The 2sσ level of NaHe¹²⁺ at R = 2 bohr

An electron in ℝ³ has H = −½Δ − 11/r_A − 2/r_B in atomic units, with A and B fixed 2 apart. In ξ = (r_A+r_B)/2 and η = (r_B−r_A)/2, 2sσ has axial angular momentum m = 0, one node in ξ and no node in η. We enclose the 2sσ eigenvalue E.

Bounds are rounded outwards (lower ones down, upper ones up). Gaps and percentages come from the printed numbers, unless stated otherwise.

At R = 0 the level is the 2s state of charge 13, at −169/8. At large R, 2sσ becomes A's n = 2 parabolic state with n₁ = 1, n₂ = 0, at −121/8. The multipole series −121/8 − 2/R + 6/(11R²) − 12/(121R³) estimates −16.00103, without proof.

With E = −(1/2)p², 2r_Ar_B(H−E) splits into
X = −∂(ξ²−1)∂ + p²(ξ²−1) − 26ξ on ξ > 1 and Y = −∂(1−η²)∂ + p²(1−η²) − 18η on |η| < 1.
Let α be X's second eigenvalue, and β Y's lowest. Both grow with p, and they cancel at the p of 2sσ. So any p and λ with α ≥ λ ≥ −β prove E ≥ −(1/2)p², and the reverse inequalities prove the reverse.

For a lower bound take p = 5.68 and λ = 6.2, and put ν = 26/2p = 325/142 and x = 11.36(ξ−1). Expand in Laguerre functions, f = e^(−x/2) Σ cₖLₖ(x). X is the diagonal 22.72(k+1/2) − ν(ν−1) − 26, plus D†D with D = x d/dx + x/2 − 183/142. D†D is a sum of squares that link neighbouring k. Dropping the squares that reach k ≥ 3 can only lower X − 6.2. It leaves a diagonal tail ≥ 44.3 and this form, exact in the proof and rounded here:
−23.79c₀² − 1.070c₁² + 21.65c₂² + (1.289c₀ + c₁)² + (0.2887c₁ + 2c₂)².
Gaussian elimination, here and below on the exact form, gives the pivots −22.1 (c₀), 0.0889 (c₁), 21.9 (c₂). Each negative one counts an eigenvalue under λ, and with one negative pivot, α ≥ 6.2.

On series Σ (2l+1)uₗPₗ(η) of Legendre polynomials, Y + 6.2 has the form Σ [(2l+1)(l²+l−11.8)uₗ² + 18(l+1)(uₗ−uₗ₊₁)² + 32.2624(l+1)(l+2)(uₗ−uₗ₊₂)²/(2l+3)]. Dropping the squares that reach l ≥ 8 leaves a tail ≥ 60.2 and this symmetric 8×8 band matrix:
l | diagonal | to l+1 | to l+2 | pivot
0 | 27.71 | −18 | −21.51 | 27.7
1 | 63.31 | −36 | −38.71 | 51.6
2 | 137.8 | −54 | −55.31 | 72.7
3 | 237.8 | −72 | −71.69 | 93.7
4 | 379.1 | −90 | −87.99 | 123
5 | 574.1 | −108 | −104.2 | 200
6 | 714.6 | −126 | – | 341
7 | 893.2 | – | – | 647
With no negative pivot, β ≥ −6.2 and E ≥ −(1/2)(5.68)² ≥ −16.14.

For an upper bound keep every square, but set the coefficients with k ≥ 3 or l ≥ 8 to zero, which can only raise α and β. At p = 5.65, λ = 6.1 and ν = 260/113, X − 6.1 gives
−23.79c₀² − 1.193c₁² + 21.41c₂² + (1.301c₀ + c₁)² + (0.3009c₁ + 2c₂)² + (−0.6991c₂)²,
with pivots −22.1 (c₀), −0.0261 (c₁), 39.8 (c₂), so α < 6.1. Y + 6.1 gives Σ [(2l+1)(l²+l−11.9)uₗ² + 18(l+1)(uₗ−uₗ₊₁)² + 31.9225(l+1)(l+2)(uₗ−uₗ₊₂)²/(2l+3)], which is about −1091 at (u₀, u₁, u₂, u₃, u₄, u₅, u₆, u₇) = (100, 83, 58, 35, 18, 8, 3, 1). So β < −6.1 and E < −15.96.

Keeping N Laguerre and L Legendre terms, and tuning p, gives these bounds on E. The spreads are the distances between the two bounds on α, and on β, at the true p.
N | L | α spread | β spread | lower | upper | gap/(−E) | time
0 | 0 | – | – | −28.5 | none | – | 4 ms
3 | 2 | 0.0003 | 24 | −25.7 | −10.6 | 94% | 4 ms
3 | 4 | 0.0003 | 7 | −20.4 | −14.9 | 34% | 6 ms
3 | 6 | 0.0003 | 0.9 | −16.52 | −15.92 | 3.7% | 6 ms
3 | 8 | 0.0003 | 0.03 | −16.018 | −15.999 | 0.12% | 7 ms
3 | 10 | 0.0003 | 0.0004 | −16.00160 | −16.00118 | 0.0026% | 9 ms
4 | 12 | 2×10⁻⁶ | 2×10⁻⁶ | −16.0012338 | −16.0012307 | 1.9×10⁻⁵% | 8 ms
5 | 14 | 3×10⁻⁸ | 8×10⁻⁹ | −16.001231152 | −16.001231124 | 1.7×10⁻⁷% | 8 ms
The first row, with no squares, solves 6p + 13/p − 169/p² = 44. With long cuts but one whole group of squares omitted, the bound is −21.6 without p²(1−η²) (35% too low), −17.1 without 18(1−η) (6.9% too low) and −16.73 without D†D (4.6% too low). The estimate −16.00103 was 0.0013% too high.

Uncertified, the eigenfunctions of X and Y for 2sσ have ⟨ξ⟩ = 1.262, ⟨ξ²⟩ = 1.636, ⟨η⟩ = 0.916 and ⟨η²⟩ = 0.847. So ⟨1/r_A⟩ = (1.262 + 0.916)/(1.636 − 0.847) = 2.76, ⟨1/r_B⟩ = (1.262 − 0.916)/(1.636 − 0.847) = 0.439. Their unrounded values give ⟨−½Δ⟩ = 15.2 and, by the virial theorem, dE/dR = 0.38.

Changing the number of η nodes from 0, cuts that reach a gap of 0.01% before rounding give:
level | ξ, η nodes | p | N | L | E
2sσ | 1, 0 | 5.7 | 3 | 10 | [−16.002, −16.001]
3pσ | 1, 1 | 3.9 | 4 | 10 | [−7.6665, −7.6662]
4dσ | 1, 2 | 3.1 | 4 | 10 | [−4.8970, −4.8968]
5fσ | 1, 3 | 2.7 | 5 | 10 | [−3.7727, −3.7725]
6gσ | 1, 4 | 2.3 | 5 | 11 | [−2.6859, −2.6856]